Testing a bound from the variance for a cosine potential between two walls

(a) A particle on 0 < θ < π, with ψ = 0 at both ends, has H = −d²/dθ² + V with V = −(1/2) cos θ + 4 cos 2θ (ħ²/2m = 1). E₀ is its lowest energy. Writing ψ = f(θ) sin θ turns H into −∇² + V on f, where ∇²f = f″ + 2f′ cot θ, with weight sin²θ, and V gains the constant 1. With c = cos θ ∈ [−1, 1] and the constant 1 included, V = 8c² − c/2 − 3. The state f = 1 + 2c has mean energy η and variance σ². Let C = η − σ. Prove or refute the claim E₀ ≥ C.
(b) As in (a), with V = −2 cos θ + 4 cos 2θ (which becomes 8c² − 2c − 3).

Bounds are rounded outwards (lower ones down, upper ones up), and in the proof C is rounded towards E₀. Gaps and percentages come from the rounded numbers as printed.

(a) For f = 1 + 2c, (H − 1)f = 16c³ + 7c² − 5c/2 − 4. Averaging over the normalized measure, ⟨cⁿ⁺²⟩/⟨cⁿ⟩ = (n + 1)/(n + 4) and odd moments vanish, so ⟨c²⟩ = 1/4, ⟨c⁴⟩ = 1/8 and ⟨c⁶⟩ = 5/64. Then
  ‖f‖² = ⟨4c² + 4c + 1⟩ = 1 + 1 = 2
  (f, (H − 1)f) = ⟨32c⁴ + 30c³ + 2c² − 21c/2 − 4⟩ = 4 + 1/2 − 4 = 1/2
  ‖(H − 1)f‖² = ⟨256c⁶ + 224c⁵ − 31c⁴ − 163c³ − 199c²/4 + 20c + 16⟩ = 20 − 31/8 − 199/16 + 16 = 315/16
so η = 1 + (1/2)/2 = 5/4 and σ² = (315/16)/2 − (1/4)² = 313/32. So C = 5/4 − √(313/32) = 5/4 − √626/8 < −1.877. Some point of the spectrum lies within σ of η, but it need not be the lowest.

For real W(θ), integrating ‖f′ + Wf‖² by parts gives H = A†A + U, with A = d/dθ + W and U = V + div W − W², where div W = W′ + 2W cot θ. As A†A ≥ 0, E₀ ≥ inf U, and a number lies under U if the difference can be written with no negative term. With W = ac sin θ, U = a²c⁴ + (−a² + 4a + 8)c² − c/2 − a − 3, and inf U is largest near a = −1.47. For W = −(3c/2) sin θ,
  div W = 3/2 − 6c² and W² = 9c²/4 − 9c⁴/4
  U = 9c⁴/4 − c²/4 − c/2 − 3/2
  U + 27/16 = 9c⁴/4 − c²/4 − c/2 + 3/16 = (9/4)(c² − 1/6)² + (1/2)(c − 1/2)² ≥ 0
so E₀ ≥ −27/16 > −1.688. That exceeds C, so the claim is true here.

Upper bound. The mean energy of any trial state is at least E₀. Take f = 1 + c/2, so that f′ = −(1/2) sin θ. Averaging over the normalized measure, ⟨cⁿ⁺²⟩/⟨cⁿ⟩ = (n + 1)/(n + 4) and odd moments vanish, so ⟨c²⟩ = 1/4 and ⟨c⁴⟩ = 1/8. Then
  norm = ⟨c²/4 + c + 1⟩ = 1/16 + 1 = 17/16
  kinetic = ⟨−c²/4 + 1/4⟩ = −1/16 + 1/4 = 3/16
  potential = ⟨2c⁴ + 63c³/8 + 27c²/4 − 7c/2 − 3⟩ = 1/4 + 27/16 − 3 = −17/16
and E₀ ≤ (3/16 − 17/16)/(17/16) = −14/17 < −0.823.

A more flexible state does better. Take f = 1 + c/15 − 2c²/3, so that f′ = (4c/3 − 1/15) sin θ. With ⟨c⁶⟩ = 5/64 as well,
  norm = ⟨4c⁴/9 − 4c³/45 − 299c²/225 + 2c/15 + 1⟩ = 1/18 − 299/900 + 1 = 217/300
  kinetic = ⟨−16c⁴/9 + 8c³/45 + 133c²/75 − 8c/45 + 1/225⟩ = −2/9 + 133/300 + 1/225 = 203/900
  potential = ⟨32c⁶/9 − 14c⁵/15 − 298c⁴/25 + 899c³/450 + 298c²/25 − 9c/10 − 3⟩ = 5/18 − 149/100 + 149/50 − 3 = −1109/900
and E₀ ≤ (203/900 − 1109/900)/(217/300) = −302/217 < −1.391.

So −1.688 ≤ E₀ ≤ −1.391, a gap of 11% of the zero-point energy (2.61). Numerically (uncertified) E₀ ≈ −1.3987. On the same scale the lower bound misses it by 11%, and the upper bounds −0.823 and −1.391 by 22% and 0.30%. C ≈ −1.8775 lies below the numerical E₀ by 18% of that scale. The next level is near 3.67, against η ≈ 1.25.

(b) For f = 1 + 2c, Hf = 16c³ + 4c² − 2c − 3. Averaging over the normalized measure, ⟨cⁿ⁺²⟩/⟨cⁿ⟩ = (n + 1)/(n + 4) and odd moments vanish, so ⟨c²⟩ = 1/4, ⟨c⁴⟩ = 1/8 and ⟨c⁶⟩ = 5/64. Then
  ‖f‖² = ⟨4c² + 4c + 1⟩ = 1 + 1 = 2
  (f, Hf) = ⟨32c⁴ + 24c³ − 8c − 3⟩ = 4 − 3 = 1
  ‖Hf‖² = ⟨256c⁶ + 128c⁵ − 48c⁴ − 112c³ − 20c² + 12c + 9⟩ = 20 − 6 − 5 + 9 = 18
so η = 1/2 and σ² = 18/2 − (1/2)² = 35/4. So C = 1/2 − √(35/4) = 1/2 − √35/2 < −2.458.

With W = ac sin θ, U = a²c⁴ + (−a² + 4a + 8)c² − 2c − a − 3, and inf U is largest near a = −1.17. For W = −c sin θ,
  div W = 1 − 4c² and W² = c² − c⁴
  U = c⁴ + 3c² − 2c − 2
  U + 7/3 = c⁴ + 3c² − 2c + 1/3 = 3(c − 1/3)² + c⁴ ≥ 0
so E₀ ≥ −7/3 > −2.334. That exceeds C, so the claim is true here.

Upper bound. Take f = 1 + c/2, so that f′ = −(1/2) sin θ. Averaging over the normalized measure, ⟨cⁿ⁺²⟩/⟨cⁿ⟩ = (n + 1)/(n + 4) and odd moments vanish, so ⟨c²⟩ = 1/4 and ⟨c⁴⟩ = 1/8. Then
  norm = ⟨c²/4 + c + 1⟩ = 1/16 + 1 = 17/16
  kinetic = ⟨−c²/4 + 1/4⟩ = −1/16 + 1/4 = 3/16
  potential = ⟨2c⁴ + 15c³/2 + 21c²/4 − 5c − 3⟩ = 1/4 + 21/16 − 3 = −23/16
and E₀ ≤ (3/16 − 23/16)/(17/16) = −20/17 < −1.176.

A more flexible state does better. Take f = 1 + 3c/10 − 3c²/5, so that f′ = (6c/5 − 3/10) sin θ. With ⟨c⁶⟩ = 5/64 as well,
  norm = ⟨9c⁴/25 − 9c³/25 − 111c²/100 + 3c/5 + 1⟩ = 9/200 − 111/400 + 1 = 307/400
  kinetic = ⟨−36c⁴/25 + 18c³/25 + 27c²/20 − 18c/25 + 9/100⟩ = −9/50 + 27/80 + 9/100 = 99/400
  potential = ⟨72c⁶/25 − 18c⁵/5 − 231c⁴/25 + 81c³/10 + 1013c²/100 − 19c/5 − 3⟩ = 9/40 − 231/200 + 1013/400 − 3 = −559/400
and E₀ ≤ (99/400 − 559/400)/(307/400) = −460/307 < −1.498.

So −2.334 ≤ E₀ ≤ −1.498, a gap of 32% of the zero-point energy (2.61). Numerically (uncertified) E₀ ≈ −1.5189. On the same scale the lower bound misses it by 31%, and the upper bounds −1.176 and −1.498 by 13% and 0.80%. C ≈ −2.4580 lies below the numerical E₀ by 36% of that scale. The next level is near 3.61, against η ≈ 0.500.